Glauber dynamics of the Ising antiferromagnet in a field on the star lattice 3.12.12

Every site of the star lattice 3.12.12 (each site has 2 triangle bonds and 1 linking bond) has a spin + or −. A configuration's weight has a factor 3/5 per triangle bond with equal spins, 1/2 per linking bond with equal spins and 2 per +. At rate 1 each site is redrawn given the rest. Bound the generator's least nonzero decay rate Δ, for all large periodic systems whose sides are multiples of 6 cells.

All bounds and ranges are rounded outwards (lower limits down, upper ones up). The percentage width comes from the printed bounds.

Dobrushin's bound. A one-site difference between two coupled copies heals at rate 1. It spreads to a neighbour no faster than its influence, the total variation by which it changes that neighbour's law. So Δ ≥ 1 − Σ influence. Throughout, outside neighbours are treated as independent, even if shared or adjacent, which only adds cases. A site's law, as one neighbour (the partner) changes, with one row for each value of its odds:
other neighbours | odds +:− without the partner | P(+) if the partner is +, − | influence
triangle bond:
triangle +, linking + | 3:5 | 9/34, 1/2 | 4/17
triangle +, linking − | 12:5 | 36/61, 4/5 | 64/305
triangle −, linking + | 5:3 | 1/2, 25/34 | 4/17
triangle −, linking − | 20:3 | 4/5, 100/109 | 64/545
linking bond:
triangle ++ | 18:25 | 9/34, 36/61 | 675/2074
triangle +− | 2:1 | 1/2, 4/5 | 3/10
triangle −− | 50:9 | 25/34, 100/109 | 675/3706
With the largest influences rounded up, 1 − (2·4/17 + 1·0.3255) gives Δ ≥ 0.203.

Pairs. Minus the generator is a sum H of projectors hₓ = 1 − (conditional average over site x), which commute unless adjacent, so H² ≥ H + Σ{h,h′} over bonds. Also {h,h′} ≥ −c(h + h′), with c the two sites' maximal correlation given the rest. The largest distinct values:
bond | their odds without each other | joint weights | c²
triangle | 3:5, 3:5 | [[9,25], [25,25]] | 400²/(34·50·34·50) = 16/289
linking | 18:25, 18:25 | [[324,900], [900,625]] | 607500²/(1224·1525·1224·1525) = 0.1059
So the largest c on each bond equals the largest influence, and this gains nothing on Dobrushin.

The coefficient of h may depend on the other sites, which h leaves alone. An exact check shows {h,h′} + ah + a′h′ ≥ 0 with these a, listed by the site's odds without its partner, for partner +, −:
linking bond: 18:25 → 0.3, 0.35; 50:9 → 0.16, 0.41; 2:1 → 0.28, 0.36
triangle bond: 3:5 → 0.22, 0.25; 12:5 → 0.2, 0.27; 5:3 → 0.21, 0.29; 20:3 → 0.12, 0.17
Over its bonds, a site's a add up to 0.3 + 2·0.22 = 0.74 amid triangle ++, linking +; 0.35 + 2·0.2 = 0.75 amid triangle ++, linking −; 0.28 + 0.25 + 0.21 = 0.74 amid triangle +−, linking +; 0.36 + 0.27 + 0.12 = 0.75 amid triangle +−, linking −; 0.16 + 2·0.29 = 0.74 amid triangle −−, linking +; 0.41 + 2·0.17 = 0.75 amid triangle −−, linking −. The largest possible sum is 0.75, so Δ ≥ 0.25.

Clusters. A semidefinite program shares the products in H² among the bonds and the connected sets of k sites, so that each set's Σb{h,h′} + Σah is ≥ 0 for every boundary. Then Δ ≥ 1 − Σa, summed over the sets that contain a site.
k | shapes | boundary cases | Δ ≥ (each a constant) | Δ ≥ (each a depends on the neighbours) | unknowns in the latter | seconds
2 | 2 | 16 | 0.203 | 0.269 | 14 | 0.02
3 | 2 | 44 | 0.440 | 0.470 | 46 | 0.08
4 | 3 | 82 | 0.462 | 0.481 | 76 | 0.5
5 | 3 | 148 | 0.469 | 0.486 | 125 | 5
Without the positive products of non-neighbours, k = 5 gives 0.479.

Upper bound. Δ ≤ ⟨H²⟩/⟨H⟩ for any test function. Take Σεₓuₓ, with u = 1, −1 on +, − and ε having phases in multiples of π/3 whose differences have mean cosine −1/2 on triangle bonds and −1 on linking bonds (averaging over the pattern's symmetric images gives every such bond that mean). With dₓ = hₓuₓ, the ratio is 1 + 2Σ_bonds Re(ε*ε′)⟨dd′⟩/Σ_sites |ε|²⟨d²⟩. Each average lies between its extremes over all boundary conditions of a surrounding patch:
patch | ⟨d²⟩ | ⟨dd′⟩ triangle | ⟨dd′⟩ linking | Δ ≤
6 sites (0.01 s) | 0.733 to 0.864 | 0.143 to 0.195 | 0.218 to 0.254 | 0.583
10 sites (0.01 s) | 0.777 to 0.824 | 0.155 to 0.175 | 0.225 to 0.242 | 0.539
14 sites (0.02 s) | 0.796 to 0.816 | 0.161 to 0.172 | 0.228 to 0.239 | 0.524
20 sites (0.4 s) | 0.799 to 0.811 | 0.164 to 0.17 | 0.232 to 0.237 | 0.512
Per cell, the last is 1 + (−6·0.164 − 6·0.232)/(6·0.811). So 0.486 ≤ Δ ≤ 0.512, a width of 5.1% of the upper bound.